Finite-size gap criteria for a qutrit chain with a matrix-product ground state

On an infinite chain with the states |0⟩, |1⟩, |2⟩, Ω has amplitudes ⋯A(s₁)A(s₂)⋯, where
A(0) = [[1,0], [0,0]]
A(1) = [[1,1], [−1,−1]]
A(2) = [[1,0], [−1,1]]
In H = Σhᵢ, each h projects 2 adjacent sites on the kernel of their density matrix in Ω. Bound the bulk gap Δ.

All bounds are rounded outwards (lower ones down, upper ones up). The percentage width comes from the printed bounds, as does the percentage after “at least”, which is rounded down.

The entries of A(s₁)A(s₂) give the 2-site states that occur in Ω:
(1,1): |00⟩ + |01⟩ + |02⟩ + |10⟩ + |20⟩ + |21⟩ + |22⟩
(1,2): |01⟩ + |12⟩ + |21⟩
(2,1): −|10⟩ − |20⟩ − 2|21⟩ − 2|22⟩
(2,2): −|12⟩ − 2|21⟩ + |22⟩
They span 4 of 9 dimensions. Products of length 2 span all 2×2 matrices and 3 sites have exactly 4 zero-energy states. So on any longer stretch those differ only by their end indices, and Ω is the infinite chain's only one. The range of h is the orthogonal complement, spanned by these orthogonal vectors (squared norms in brackets):
φ₁ = |11⟩ (1)
φ₂ = |00⟩ − |02⟩ (2); φ₃ = |10⟩ − |20⟩ (2); φ₄ = |00⟩ − |01⟩ + |02⟩ − |10⟩ + |12⟩ − |20⟩ + |22⟩ (7); φ₅ = |00⟩ + 6|01⟩ + |02⟩ − 8|10⟩ − 13|12⟩ − 8|20⟩ + 7|21⟩ + |22⟩ (385)

H² is H plus anticommutators, and only those of overlapping terms can be negative. Projectors obey {h₁,h₂} ≥ −c(h₁ + h₂), where c² is the largest eigenvalue x < 1 of h₁h₂. Its distinct blocks with such an x above 0:
On the 26 states connected to |000⟩ h₁ and h₂ have ranks 14 and 14; x = 0.367
So c ≤ 0.606: H² ≥ (1 − 2c)H has coefficient −0.212 and fails.

Finite-size criteria. Let εₘ be the least nonzero level of m consecutive terms. Here ε₅ ≥ 0.2967, so for weights wⱼ the translates of (Σwⱼhⱼ)² sum to at least ε₅(Σwⱼ)²H/5, by Cauchy–Schwarz. That sum counts the products of terms n apart with weight qₙ = Σwⱼwⱼ₊ₙ. Compared with q₁H², it lacks only products of commuting terms, which are ≥ 0, and h² = h bounds its excess.
Knabe's flat weights: w = (1, 1, 1, 1, 1), q = (5, 4, 3, 2, 1), so 4H² + H ≥ (5²/5)·0.2967H, and Δ ≥ 0.120.
Gosset and Mozgunov's j(m + 1 − j): w = (5, 8, 9, 8, 5), q = (259, 224, 154, 80, 25), so 224H² + 35H ≥ (35²/5)·0.2967H, and Δ ≥ 0.168.

The transfer map E(X) = ΣA(s)XA(s)ᵀ is [[3,1,1,1], [−2,0,−1,−1], [−2,−1,0,−1], [2,0,0,2]] on X₁₁,X₁₂,X₂₁,X₂₂. From x(x − 1)²(x − 3) = 0 its top eigenvalue is λ = 3, with left eigenvector L = [[4,1], [1,2]] and right R = [[1,−1], [−1,2]]. The next in modulus is 1, so the correlation length is 0.910.

Upper bound. Superpose, with phases zˣ = e^(ikx), the states in which site x has B in place of A, where B(0) = 3e₁₁ − 2e₂₁, B(1) = e₁₁ + e₂₂, B(2) = e₁₁ + 3e₁₂ − 4e₂₂ in matrix units eᵢⱼ. A term of H feels only the copies with B under it, and each φ contributes:
φ | N = ⟨φ|BA + zAB⟩ | tr(N†LNR)/‖φ‖²
φ₁ | (1+z)e₁₁ + (1+z)e₁₂ + (−1−z)e₂₁ + (−1−z)e₂₂ | 8 + 8 cos k
φ₂ | 2ze₁₁ − 3ze₁₂ | 68
φ₃ | −2ze₁₁ + 4ze₂₁ | 16
φ₄ | ze₁₁ + 5ze₁₂ + (1+4z)e₂₁ + (−1−6z)e₂₂ | 306/7 + (78/7) cos k
φ₅ | (−21−27z)e₁₁ + (7+19z)e₁₂ + (29+53z)e₂₁ + (−1−13z)e₂₂ | 15832/385 + (12664/385) cos k
The sum 9726/55 + (2862/55) cos k, over λ²tr(LR) = 54, is the energy per site: 2098/495 at k = 0. Less their component −2/3 along Ω, copies 0,1,2,3 sites apart overlap by 53/9, 83/27, 92/81, 92/243, and the Fourier sum of all overlaps is the squared norm per site, 139/9. So Δ ≤ 0.275. The single mode Σₓe^(ikx)(Oₓ − ⟨O⟩)Ω with O = |0⟩⟨0| and k = 0 gives 199/440. Optimizing B on 1, 2, 3, 4, 5 sites (8, 24, 72, 216, 648 parameters, 2 s) gives Δ ≤ 0.2724, 0.2656, 0.2650, 0.2649, 0.2649 at k = 0.

The lower bounds from each length follow. A semidefinite program also finds a γ for which H² − γH splits into positive m-term pieces and positive distant products, so Δ ≥ γ.
m | largest matrix | εₘ ≥ | Knabe | Gosset–Mozgunov | unknowns in the program | γ | seconds
2 | 26 | 0.3941 | none | none | 11 | 0.0511 | 0.02
3 | 80 | 0.3338 | 0.0007 | 0.0469 | 254 | 0.252 | 0.1
4 | 242 | 0.3091 | 0.0788 | 0.129 | 2927 | 0.2629 | 9
5 | 728 | 0.2967 | 0.120 | 0.168 | – | not run | 0.5

So 0.2629 ≤ Δ ≤ 0.2649, a width of 0.76% of the upper bound. The level ε₅ exceeds Δ by at least 12%.

Multiplying A(2) by t and rebuilding h gives these brackets, from γ on 3 terms and B on 4 sites:
t | correlation length | Δ
1/3 | 1.04 | 0.111 to 0.118
1/2 | 0.925 | 0.263 to 0.275
1 | 0.910 | 0.252 to 0.265
2 | 1.47 | 0.0365 to 0.0659
3 | 1.89 | 0 to 0.0200